A ±J spin glass on the kagome lattice, repeating every 18 sites

The infinite kagome lattice consists of the integer points (x, y) with x and y not both even, with metric R² = x² + xy + y². Spins σ = ±1 have H = −Σ J σσ′, with bonds on the pairs at R² = 1. The couplings have periods (6,0) and (0,4). A cell's sites are a (1,0), b (3,0), c (5,0), d (0,1), e (1,1), f (2,1), g (3,1), h (4,1), i (5,1), j (1,2), k (3,2), l (5,2), m (0,3), n (1,3), o (2,3), p (3,3), q (4,3), r (5,3). Two letters name a bond, which may cross into the next cell. Unless listed, J = 1.

Sample 1: J = −1 on bf, ci, ef, ej, fg, gh, gk, hi, kp, lq, qr.
Sample 2: J = −1 on ad, ch, ci, de, fg, gk, hk, kp, lq, no.
Sample 3: J = −1 on an, ch, dl.
Sample 4: J = −1 on ao, ch, dl, gk, il, jm, jn, qr.

Bound each sample's ground-state energy per cell, E₀, over all configurations of the infinite lattice.

Per cell, E = −S + 2W, where S is the sum of the strengths |J|, and W is that sum over the broken (positive) terms. A loop with a negative product of J is frustrated: it must break a bond. If such loops are weighted so that those through each term add to at most its strength, their total weight is at most W. Those tried here repeat no letter, and loops must close in the infinite lattice.

Sample 1 has S = 36. Its shortest candidate has 3 terms (kop), and the best weights give W ≥ 1. Breaking ko in every cell would pay for it, but gives adicmn no break. Allowing up to 6 terms (4 candidates) gives 3.
The certificate puts weight 1 on kop, adicmn, dejmrl. So E₀ ≥ −36 + 2·3 = −30.
Setting σ = −1 only on c, f, h, j, k, n, o, p, q, and reversing all spins with each step of (0,4), breaks jm, kp, mn, so W = 3 and E₀ = −30. The shortest loops proved 33% of W. A ground state can break terms with spare strength only at zero density, and here these are ae, ao, bf, bg, bp, bq, ch, cr, ef, fg, fj, gh, gk, hi, hk, il, jn, lq, no, pq, qr.

Sample 2 has S = 36. Its shortest candidates have 3 terms (ano, bfg, kop, lqr), and the best weights give W ≥ 4.
The certificate puts weight 1 on ano, bfg, kop, lqr. So E₀ ≥ −36 + 2·4 = −28.
Setting σ = −1 only on d, g, h, i, l breaks bg, kp, lr, no, so W = 4 and E₀ = −28. Strength is spare on ad, ae, bp, bq, ch, ci, cm, cr, de, di, dl, ef, ej, fj, gh, gk, hi, hk, il, jm, jn, mn, mr, pq.

Sample 3 has S = 36. Its shortest candidates have 3 terms (ano, chi, dil), and the best weights give W ≥ 3.
The certificate puts weight 1 on ano, chi, dil. So E₀ ≥ −36 + 2·3 = −30.
Setting σ = +1 on the whole cell breaks an, ch, dl, so W = 3 and E₀ = −30.

Sample 4 has S = 36. Its shortest candidates have 3 terms (ano, chi, ghk, lqr), and the best weights give W ≥ 4.
The certificate puts weight 1 on ano, chi, ghk, lqr. So E₀ ≥ −36 + 2·4 = −28.
Setting σ = −1 only on a, b, c, d, e, f, g, i, j, and reversing all spins with each step of (0,4), breaks ao, gh, hi, qr, so W = 4 and E₀ = −28. Strength is spare on ad, ae, bf, bg, bp, bq, cm, cr, de, di, dl, ef, ej, fg, fj, il, jm, jn, ko, kp, mn, mr, op, pq.

All this took 0.3 s, with the cell's loops already listed.